Bose–Bose mixture on the square bilayer at filling 1/2 + 1/2

Each site of the infinite square bilayer (one layer directly above the other) holds any number of bosons a and b, with n = n_a + n_b. A site has 4 in-plane bonds and 1 interlayer bond.
H = −Σ_in-plane K_ij − 3 Σ_interlayer K_ij + Σ u_i, with K_ij = a_i†a_j + b_i†b_j + h.c. and u = 15n_a(n_a − 1) + 15n_b(n_b − 1) + 15n_a n_b.
Bound e, the lowest energy per site at mean density ⟨n_a⟩ = 1/2 and ⟨n_b⟩ = 1/2.

Bounds and percentage ranges are rounded outwards (lower ends down, upper ends up), and the tail's coefficients down. Gaps and other percentages come from the printed numbers.

Anderson's bound writes H as a sum of overlapping cluster Hamiltonians h, each at least its lowest level. Single bonds need no chemical potential here. Each h conserves N = Σ n, so small N can be diagonalized (levels at or near the minimum are rounded down, to certified floors). For the tail of large N, h is bounded by a sum of one-site floors, since ±K_ij ≤ n_i + n_j, and minimizing over the composition gives u ≥ (45/4)n² − 15n.
An in-plane bond has h = −K₁₂ + (1/7)(u₁ + u₂). On |a, b⟩, |ab, 0⟩ (symmetrized) it is [0, −2; −2, 15/7]. For N = 0…3 the lowest levels, with their (N_a, N_b), are 0, −1 (1, 0), −1.1975 (1, 1), 0.26 (2, 1). For whole n the floor is (45/28)n² − (22/7)n ≥ 2n − 27/7 on each end, so h ≥ 2N − 54/7, which is at least 0.2857 from N = 4 on.
An interlayer bond has 3 times the h of an in-plane bond.
So e ≥ 2 × (−1.1975) + 1/2 × (−3.5925) ≥ −4.192.

For the star of bonds around a site, let h be 0.53u − 2.68n at the centre, plus the mean of 0.27u − 0.67n − 2K over its 4 in-plane neighbours, plus 0.2u − 0.7n − 1.5K for its interlayer neighbour. For N = 0…9 the lowest levels, with their (N_a, N_b), are 0, −3.71 (1, 0), −5.256 (1, 1), −5.835 (2, 1), −6.277 (2, 2), −6.476 (3, 2), −6.4781 (3, 3), −6.072 (4, 3), −5.44 (4, 4), −4.536 (5, 4), and none is below −3.476 from there to N = 13. For whole n the floor is 5.9625n² − 14.13n ≥ 2n − 10.1675 on the centre, 0.75937n² − 1.68n ≥ 2n − 4.32252 on each of 4 tips and 2.25n² − 5.2n ≥ 2n − 5.4 on one tip, so h ≥ 2N − 32.858, which is at least −4.858 from N = 14 on. The stars add up to H with u replaced by u − 4.05n, so e ≥ 4.05 − 6.4781 ≥ −2.429.

Trial states bound e from above. The best Gutzwiller product of one-site states that was found has probabilities P(0), P(1), … ≈ 0.152, 0.700, 0.144, 0.004, <0.001, … with |⟨a⟩| = 0.56 and |⟨b⟩| = 0.56. From its unrounded amplitudes, on-site energy 2.828 and hopping −4.386 give e ≤ −1.558. Products of clusters of 2 sites, holding all the interlayer bonds, give −1.772.

In the table, a cluster's bonds first have equal weights within a class, each with its share of its ends. Then each u, n_a, n_b and bond gets its own weight. The chemical potential is optimized for every entry. Sectors up to the listed N (lower for a row's smaller clusters) are certified one by one, on symmetric states, which hold the lowest level by Perron–Frobenius. An asterisk means that the tail's floor is reached, so a higher N could do better. The stars worked out above go to a higher N than their row, and prove more. Gaps from the reweighted bounds to −1.772 are relative to T = 4.44, the size of the hopping energy in the cluster product.
clusters | sites | N ≤ | states in the largest sector | e ≥ (equal) | e ≥ (reweighted) | gap | seconds
bonds | 2, 2 | 18 | 50 | −4.192 | −4.192 | 55% | 1
pairs of adjacent bonds of one class + interlayer bonds | 3, 2 | 7 | 78 | −3.593 | −3.557 | 40% | 0.3
4-rings | 4, 4 | 8 | 313 | −2.943 | −2.847 | 24% | 0.9
stars | 6 | 12 | 13763 | −2.458* | −2.431* | 15% | 11

For the stars, leaving the weights of n or of u unoptimized gives −2.453 or −2.442. With all weights free, also making equivalent sites agree on every P(n) up to n = 4 gives −2.407. Thus −2.407 ≤ e ≤ −1.772, and the Gutzwiller bound is too high by 4.8% to 20% of T.

With the hopping scaled by s, using reweighted 4-rings:
s | e ≥ | Gutzwiller e ≤
1/4 | −0.178 | 0.000
1/2 | −0.735 | −0.016
3/4 | −1.658 | −0.581
5/4 | −4.198 | −2.737
3/2 | −5.646 | −4.039
2 | −8.713 | −6.872
As e is concave in s, the true hopping energy at s = 1 is at least (−8.713 + 1.772)/1 = −6.941 and at most (−1.772 + 0.178)/0.75 < −2.125.